Electron capture from hydrogen (n = 2) into Si¹³⁺ (n = 17)

An electron in ℝ³ has H = −½Δ − 14/r_A − 1/r_B in atomic units, with A and B fixed R apart. In ξ = (r_A+r_B)/R and η = (r_B−r_A)/R, the level 18wσ of SiH¹⁴⁺ has axial angular momentum m = 0, no node in ξ and 17 nodes in η, and 19xσ has one more in η (the names are those of the united atom). How close do their energies E come for 50 ≤ R ≤ 70?

Bounds are rounded outwards (lower ones down, upper ones up). Percentages and the tables' bounds on the gap come from the printed numbers.

A's n = 17 parabolic state with n₁ = 0, n₂ = 16 has E ≈ −0.3391 − 1/R − 204/(7R²) − 920.1/R³, and B's n = 2 state with n₂ = 1 has E ≈ −1/8 − 14/R − 42/R² − 84/R³. To order 1/R these uncertified curves meet at 13/(495/2312) = 60.7, and with all their terms at 60.6. Their combinations have 16 + 1 = 17 or 18 nodes in η.

With E = −2p²/R², 2r_Ar_B(H−E) is the sum of X = −∂(ξ²−1)∂ + p²(ξ²−1) − 15Rξ on ξ > 1 and Y = −∂(1−η²)∂ + p²(1−η²) − 13Rη on |η| < 1. Both levels use X's lowest eigenvalue α, with Y's 18th or 19th β. Those never coincide, so 18wσ and 19xσ can't cross. As α + β grows with p and vanishes at a level, the level is above a trial energy exactly when α + β > 0 there. On Laguerre and Legendre series, X and Y are diagonal plus a sum of squares. Dropping the squares beyond a cut gives exact floors under α and β, and zeroing the coefficients beyond it gives ceilings.
At R = 59.5 and p = 25.75, 18wσ has α ≤ −861 and β ≤ 860, so α + β ≤ −1, and 19xσ has α ≥ −861.2 and β ≥ 861.7, so α + β ≥ 0.5. In Y, 663.1(1−η²) − 773.5η crests at η = −0.58 with the value 888.7, 29.1 above 18wσ's β ≈ 859.6, so the electron has to tunnel from B to A.

At 59.5, cuts at N Laguerre and L Legendre terms give:
N | L | 18wσ | 19xσ | apart by at least | time
3 | 32 | [−0.879, −0.357] | [−0.736, −0.332] | overlap | 20 ms
4 | 35 | [−0.671, −0.374] | [−0.575, −0.349] | overlap | 20 ms
4 | 38 | [−0.466, −0.374] | [−0.415, −0.363] | overlap | 30 ms
4 | 41 | [−0.3812, −0.3752] | [−0.3748, −0.3719] | 0.0004 | 30 ms
4 | 45 | [−0.37627, −0.37604] | [−0.37395, −0.37371] | 0.00209 | 30 ms
5 | 49 | [−0.37609, −0.37607] | [−0.37375, −0.37374] | 0.00232 | 30 ms

From 50 to 70 the two trade places. The last column has each one's probability (uncertified) of being on B's side of the crest in Y's potential.
R | 18wσ | 19xσ | gap ≤ | on B
50 | [−0.424, −0.423] | [−0.392, −0.391] | 0.033 | 0.59, 0.14
58 | [−0.3823, −0.3822] | [−0.3769, −0.3768] | 0.0055 | 0.86, 0.13
59 | [−0.3779, −0.3778] | [−0.3751, −0.3750] | 0.0029 | 0.66, 0.33
59.5 | [−0.376079, −0.376078] | [−0.373744, −0.373743] | 0.00234 | 0.38, 0.61
60 | [−0.3749, −0.3748] | [−0.3721, −0.3720] | 0.0029 | 0.14, 0.85
61 | [−0.3733, −0.3732] | [−0.3680, −0.3679] | 0.0054 | 0.02, 0.96
70 | [−0.365, −0.364] | [−0.335, −0.334] | 0.031 | <0.01, 0.99

A table says nothing between its rows, but the product RE falls as R grows, by the virial theorem. So on a stretch [x, y] the gap is at least (y × 19xσ's floor at y − x × 18wσ's ceiling at x)/y. For instance,
on [65, 70], (65×0.368 − 70×0.335)/70 ≥ 0.00671;
on [62.5, 65], (62.5×0.371 − 65×0.353)/65 ≥ 0.00373;
on [61.2, 62.5], (61.2×0.3729 − 62.5×0.3618)/62.5 ≥ 0.00334;
on [59.59, 59.79], (59.59×0.3758 − 59.79×0.3728)/59.79 ≥ 0.00174;
on [59.4, 59.59], (59.4×0.37638 − 59.59×0.37347)/59.59 ≥ 0.00170;
on [59.19, 59.4], (59.19×0.3771 − 59.4×0.37404)/59.4 ≥ 0.00172;
on [55, 57.4], (55×0.3972 − 57.4×0.378)/57.4 ≥ 0.00259;
on [50, 55], (50×0.423 − 55×0.383)/55 ≥ 0.00154.
14 stretches prove a gap of at least 0.00150, 27 stretches (1.2 s) prove 0.00215, and 55 stretches (2.3 s) prove 0.00230. So the least gap is in [0.00230, 0.00234], which fixes it to 1.7%; its top end is 1.9% of hydrogen's n = 2 binding energy.

The slopes of the two series differ by 13/R² + 25.7/R³ − 2508/R⁴ = 0.00359 at R = 59.5. With that, Landau–Zener theory (no bound) gives even odds of capture in one passage at the radial speed π(0.00234)²/(2 ln 2 × 0.00359) = 0.0035.